Temple's inequality by Wick ordering in two dimensions

(a) A particle in two dimensions has H = −∇² + V with V = 2x⁴ + 2y⁴ − xy/5 + y² (ħ²/2m = 1). E₀ is its lowest energy. Enclose E₀ from the mean and variance of H in a Gaussian.
(b) As in (a), with V = 2x⁴ + 2y⁴ − xy/5 + 4y².

Bounds are rounded outwards (lower ones down, upper ones up), and energy variances are rounded up. Gaps and percentages come from the rounded numbers as printed.

(a) The ground state is unchanged by every reversal of coordinates that keeps V; let E₁ be the next such level. With V₀ = 4x² + 4y²,
  V − V₀ = 2(x² − y²/8 − 1)² + (63/32)(y² − 8/9)² + (1/2)(xy − 1/5)² − 1609/450
V₀'s first such excited state is the one that grows as x² times its Gaussian, at 2 + 2 + 4 + 4 = 12, so E₁ ≥ 12 − 1609/450 > 42/5 = ρ. If E₁ ≥ ρ, then (H − E₀)(H − ρ) ≥ 0, so a state of mean energy η < ρ and variance σ² gives Temple's bounds η − σ²/(ρ − η) ≤ E₀ ≤ η.

If a Gaussian φ² gives x the variance α, the Wick powers :x²: = x² − α, :x³: = x³ − 3αx and :x⁴: = x⁴ − 6αx² + 3α² are orthogonal, with ⟨(:xⁿ:)²⟩ = n!αⁿ. Mixed powers are their products. In them, the constant term of Hφ/φ is η and the rest gives σ².

Take φ = e^(−x² − y²), with variances (1/4, 1/4). Then
  Hφ/φ = 2x⁴ + 2y⁴ − 4x² − xy/5 − 3y² + 4
    = 2:x⁴: + 2:y⁴: − :x²: − (1/5):xy: + 3
  σ² = 2²(3/32) + 2²(3/32) + (1/8) + (1/5)²(1/16) ≤ 0.878
with 43% of that from :x⁴:. So η = 3 and E₀ ≥ 3 − 0.878/(42/5 − 3) = 7661/2700 > 2.837.

So 2.837 ≤ E₀ ≤ 3.000, a gap of 5.5% of the zero-point energy (2.94). Numerically (uncertified) E₀ ≈ 2.9431. On the same scale the lower bound misses it by 3.6%, and the upper by 1.9%.

(b) With V₀ = 4x² + 4y²,
  V − V₀ = 2(x² − y²/4 − 1)² + (15/8)(y² − 4/15)² + (xy − 1/10)² − 643/300
V₀'s first such excited state is the one that grows as x² times its Gaussian, at 2 + 2 + 4 + 4 = 12, so E₁ ≥ 12 − 643/300 > 49/5 = ρ.

Take φ = e^(−x² − 3y²/2), with variances (1/4, 1/6). Then
  Hφ/φ = 2x⁴ + 2y⁴ − 4x² − xy/5 − 5y² + 5
    = 2:x⁴: + 2:y⁴: − :x²: − (1/5):xy: − 3:y²: + 89/24
  σ² = 2²(3/32) + 2²(1/54) + (1/8) + (1/5)²(1/24) + 3²(1/18) ≤ 1.08
with 46% of that from :y²:. So η = 89/24 and E₀ ≥ 89/24 − 1.08/(49/5 − 89/24) > 3.531.

Take φ = e^(−x² − 5y²/4), with variances (1/4, 1/5). Then
  Hφ/φ = 2x⁴ + 2y⁴ − 4x² − xy/5 − 9y²/4 + 9/2
    = 2:x⁴: + 2:y⁴: − :x²: − (1/5):xy: + (3/20):y²: + 733/200
  σ² = 2²(3/32) + 2²(24/625) + (1/8) + (1/5)²(1/20) + (3/20)²(2/25) ≤ 0.658
with 57% of that from :x⁴:. So η = 733/200 and E₀ ≥ 733/200 − 0.658/(49/5 − 733/200) > 3.557.

So 3.557 ≤ E₀ ≤ 3.665, a gap of 3.0% of the zero-point energy. Numerically (uncertified) E₀ ≈ 3.6195. On the same scale the lower bounds 3.531 and 3.557 miss it by 2.4% and 1.7%, and the upper bounds 3.709 and 3.665 by 2.5% and 1.3%.